Free energy of the two-species Widom–Rowlinson gas on the trillium lattice

The infinite trillium lattice has sites A, B, C and D in each cell (x,y,z). The bonds are A–B, A–B(0,1,0), A–C, A–C(0,0,−1), A–D(0,1,−1), A–D(1,1,−1), B–C, B–C(−1,0,0), B–D, B–D(0,0,−1), C–D(1,0,0), C–D(1,1,0) and their translates, where a bare letter means cell 0. Each site is empty (0, with n = 0) or holds a particle a or b (n = 1). cᵢⱼ is 1 for two particles of different species and otherwise 0. The Boltzmann weight has a factor (1 − cᵢⱼ) for each bond and (1/2)^nᵢ for each site. Z sums these weights on a box of N sites with free boundaries. Bound p = lim (ln Z)/N, which is −βf per site.

Bounds are rounded outwards (lower ones down, upper ones up), and the gaps between them come from the printed numbers.

Give the states 0, a, b independent probabilities (2/3, 1/3, 0) on every site, which breaks no exclusion. By Gibbs–Bogoliubov, p is at least any state's entropy plus its mean log weight, here 0.6365 + (1/3) ln(1/2), so p ≥ 0.4054.

Order the sites by z, then y, then x, then letter, and write the weight as a product of one factor W per site, which depends on that site and on a few earlier ones, its shield. Summing over the last site turns its W into a number R(shield), and so on backwards, so each site multiplies Z by between min R and max R. Moving a positive factor from some sites in one W to their translates in another leaves p unchanged, and can make R more even. Each site is numbered 0, and its shield 1, 2, … is the first k of its list, but always includes those before the semicolon, with which it interacts.
A: D(1,1,−1), D(0,1,−1), C(0,0,−1); C(−1,0,0), A(0,−1,0), D(0,0,−1), C(0,−1,0), D(0,2,−1), A(1,−1,0)
B: A, C(−1,0,0), A(0,−1,0), D(0,0,−1); C(−1,−1,0), C(0,−1,0), A(1,−1,0), D(1,0,−1), D(−1,0,0)
C: B, A; C(0,−1,0), A(1,−1,0), D(1,0,−1), D(1,1,−1), C(−1,0,0), C(1,−1,0), D(2,1,−1)
D: B, C(−1,0,0), C(−1,−1,0); C(0,−1,0), D(−1,0,0), C, D(0,−1,0), D(−1,−1,0), D(1,−1,0)
Shield states are listed up to permuting the species. States that break an exclusion within the shield cannot occur, and are left out.

With nothing moved, only the sites that interact with site 0 matter.
A: With the exclusion already obeyed on 1–3, W = (1 − c₀₁)(1 − c₀₂)(1 − c₀₃) · (1/2)^n₀, so R(000) = 1 + 2×1/2 = 2, R(0ab) = R(ab0) = R(aba) = 1, and otherwise R = 3/2.
B: With the exclusion already obeyed on 3–4, W = (1 − c₀₁)(1 − c₀₂)(1 − c₀₃)(1 − c₀₄) · (1/2)^n₀, so R(0000) = 1 + 2×1/2 = 2, R(000a) = R(00a0) = R(00aa) = R(0a00) = R(0a0a) = R(0aa0) = R(0aaa) = R(a000) = R(a00a) = R(a0a0) = R(a0aa) = R(aa00) = R(aa0a) = R(aaa0) = R(aaaa) = 1 + 1/2 = 3/2, and otherwise R = 1.
C: With the exclusion already obeyed on 1–2, W = (1 − c₀₁)(1 − c₀₂) · (1/2)^n₀, so R(00) = 1 + 2×1/2 = 2, R(0a) = R(a0) = R(aa) = 1 + 1/2 = 3/2.
D: With the exclusion already obeyed on 1–2, W = (1 − c₀₁)(1 − c₀₂)(1 − c₀₃) · (1/2)^n₀, so R(000) = 1 + 2×1/2 = 2, R(0ab) = R(a0b) = R(aab) = 1, and otherwise R = 3/2.
Hence 1 × 1 × 3/2 × 1 ≤ e^(4p) ≤ 2 × 2 × 2 × 2, and 0.101 ≤ p ≤ 0.694.

At k = 2, move factors from 2 of A to 0 of D; 2 of C to 0 of A; 1 of C to 0 of B; 1 of D to 0 of B; 2 of D to 0 of C; 1,2 of C to 0,1 of B and 1,2 of D to 0,2 of B.
A: With the exclusion already obeyed on 1–3, W = (1 − c₀₁)(1 − c₀₂)(1 − c₀₃) · (1/2)^n₀ · (4/3)^(−n₀ + n₂), so R(000) = 1 + 2×3/8 = 7/4, R(00a) = R(a00) = R(a0a) = 1 + 3/8 = 11/8, R(0ab) = R(ab0) = R(aba) = 4/3, and otherwise R = 11/6.
B: With the exclusion already obeyed on 3–4, W = (1 − c₀₁)(1 − c₀₂)(1 − c₀₃)(1 − c₀₄) · (1/2)^n₀ · (3/4)^(2n₀ − n₀n₁ − n₀n₂), so R(0000) = 1 + 2×9/32 = 25/16, R(000a) = R(00a0) = R(00aa) = 1 + 9/32 = 41/32, R(0a00) = R(0a0a) = R(0aa0) = R(0aaa) = R(a000) = R(a00a) = R(a0a0) = R(a0aa) = 1 + 3/8 = 11/8, R(aa00) = R(aa0a) = R(aaa0) = R(aaaa) = 1 + 1/2 = 3/2, and otherwise R = 1.
C: With the exclusion already obeyed on 1–2, W = (1 − c₀₁)(1 − c₀₂) · (1/2)^n₀ · (4/3)^(−n₀ + n₁ − n₁n₂ + n₂), so R(00) = 1 + 2×3/8 = 7/4, R(0a) = R(a0) = R(aa) = 4/3 + 1/2 = 11/6.
D: With the exclusion already obeyed on 1–2, W = (1 − c₀₁)(1 − c₀₂)(1 − c₀₃) · (1/2)^n₀ · (3/4)^(n₀ − n₁ + n₁n₂ − n₂), so R(000) = 1 + 2×3/8 = 7/4, R(00a) = 1 + 3/8 = 11/8, R(0ab) = R(a0b) = R(aab) = 4/3, and otherwise R = 11/6.
Hence 4/3 × 1 × 7/4 × 4/3 ≤ e^(4p) ≤ 11/6 × 25/16 × 11/6 × 11/6, and 0.283 ≤ p ≤ 0.567.

Next, arbitrary moved factors are optimized for each side separately, the lower one by a local search. The upper bound is then the Markov entropy decomposition, which replaces the entropy per site by that of a site given its shield. Gaps are relative to Δ ≈ 0.464, the midpoint of the best bounds.
k | shield states | p ≥ | p ≤ | gap/Δ | time
2 | 58 | 0.428 | 0.519 | 20% | 0.3 s
3 | 65 | 0.430 | 0.518 | 19% | 0.3 s
4 | 128 | 0.434 | 0.518 | 18% | 0.4 s
5 | 359 | 0.440 | 0.490 | 11% | 0.7 s
6 | 860 | 0.445 | 0.482 | 8.0% | 2 s
7 | 2,192 | 0.445 | 0.480 | 7.5% | 5 s
8 | 5,651 | 0.449 | 0.477 | 6.0% | 21 s
9 | 15,878 | 0.451 | 0.476 | 5.4% | 17 s

The Bethe approximation, 0.4581, is not excluded by the bounds. At k = 5, the upper bound is 0.694 with nothing moved, 0.578 with one-site factors, 0.496 with pairs and 0.490 with triples, as with all factors.

The local distribution that attains the k = 9 upper bound has, uncertified, ⟨nᵢ⟩ = 0.305, against 0.333 in the product state. With the weight (1/2)^(nᵢ) changed to w^(nᵢ), the bounds on p are these.
w | product state ≥ | k = 5 ≥ | k = 5 ≤
1/5 | 0.182 | 0.248 | 0.261
1/3 | 0.287 | 0.346 | 0.374
2/5 | 0.336 | 0.387 | 0.423
1/2 | 0.405 | 0.440 | 0.490
3/5 | 0.470 | 0.488 | 0.551
2/3 | 0.510 | 0.522 | 0.589
4/5 | 0.587 | 0.591 | 0.660